Temple and Schur bounds for Mn₄ as a cubane

Sites 1, 3, 4 are Mn³⁺ (s = 2); site 2 is Mn⁴⁺ (s = 3/2). H = Σ J Sᵢ·Sⱼ over 6 bonds (model values, cm⁻¹):
J = 44 on 2–4
J = 40 on 1–2, 2–3
J = −4 on 1–4, 3–4
J = −3 on 1–3
Bound E(S), the lowest energy of total spin S, and find the ground state's spin.

Bounds are rounded outwards (lower ones down, upper ones up), and the squared elements w and the terms of Schur's sum are rounded up. Errors and differences come from the printed numbers.

With S(…) summing spins, H is H₀ = −3 S₁·S₃ − 4 S(1,3)·S₄ + 40 S(1,3,4)·S₂ plus V = 4 S₂·S₄. If S(1,3) and S(1,3,4) have spins a and b, H₀ has Kambe's levels ε = 0.5 a(a+1) − 22 b(b+1) + 20 S(S+1) − 45. Also 4 S₂·S₄ ≥ −4×(3/2)×(2 + 1) = −18.

By Weyl, a sector's nth level is at least its nth ε − 18; ρ is this bound for n = 2. Its first Kambe state has ⟨H⟩ = η ≥ E, where each bond of V adds J × projection factors × the dot product of the groups it joins. V's squared elements w to other states follow from 6j symbols, and only nonzero ones are listed. Temple gives E ≥ η − Σw/(ρ − η) if η < ρ. The Schur complement gives E ≥ L if L < ρ and Σ w/(ε − 18 − L) ≤ η − L.

S = 9/2, 10 multiplets: (a, b) = (4, 6) at ε = −464, (3, 5) at −204, (4, 5) at −200, (2, 4) at 13, …
  η = −464 + 4×(1/3)×(−21/2) = −478, and ρ = −222.
  To (4, 5) at −200: w = 4²×39/22 < 28.364
  Temple: E ≥ −478 − 28.364/256 ≥ −478.1108.
  Schur: L = −478.1091 works, as 28.364/260.1091 ≤ 0.10905 ≤ 0.1091.

S = 7/2, 14 multiplets: (a, b) = (3, 5) at ε = −384, (4, 5) at −380, (2, 4) at −167, (3, 4) at −164, …
  η = −384 + 4×(2/5)×(−9) = −398.4, and ρ = −398.
  To (3, 4) at −164: w = 4²×77/50 = 24.64
  Temple: E ≥ −398.4 − 24.64/0.4 ≥ −460.000, worse than Weyl's −402.
  Schur: L = −398.514 works, as 24.64/216.514 ≤ 0.1139 ≤ 0.114.

Diagonalization certifies −478.103841 ≤ E(9/2) ≤ −478.103840. Errors from that upper end, relative to η − E ≈ −478 + 478.10384 = 0.10384, with Schur and Ritz keeping the lowest Kambe states exactly:
  Weyl: ≥ −482 (3752%)
  Temple: ≥ −478.1108 (6.7%)
  1 to 2 states: ≥ −478.1091 (5.1%), ≤ −478 (100%)
  3 states: ≥ −478.103843 (<0.01%), ≤ −478.103780 (0.058%)

For other spins Weyl gives E(5/2) ≥ −325 from (2, 4), E(11/2) ≥ −262 from (4, 6), E(3/2) ≥ −251 from (1, 3), and no less for the rest. So S = 9/2 is lowest, by between −398.514 + 478.10384 = 79.58984 and −398.4 + 478.103841 = 79.703841 cm⁻¹.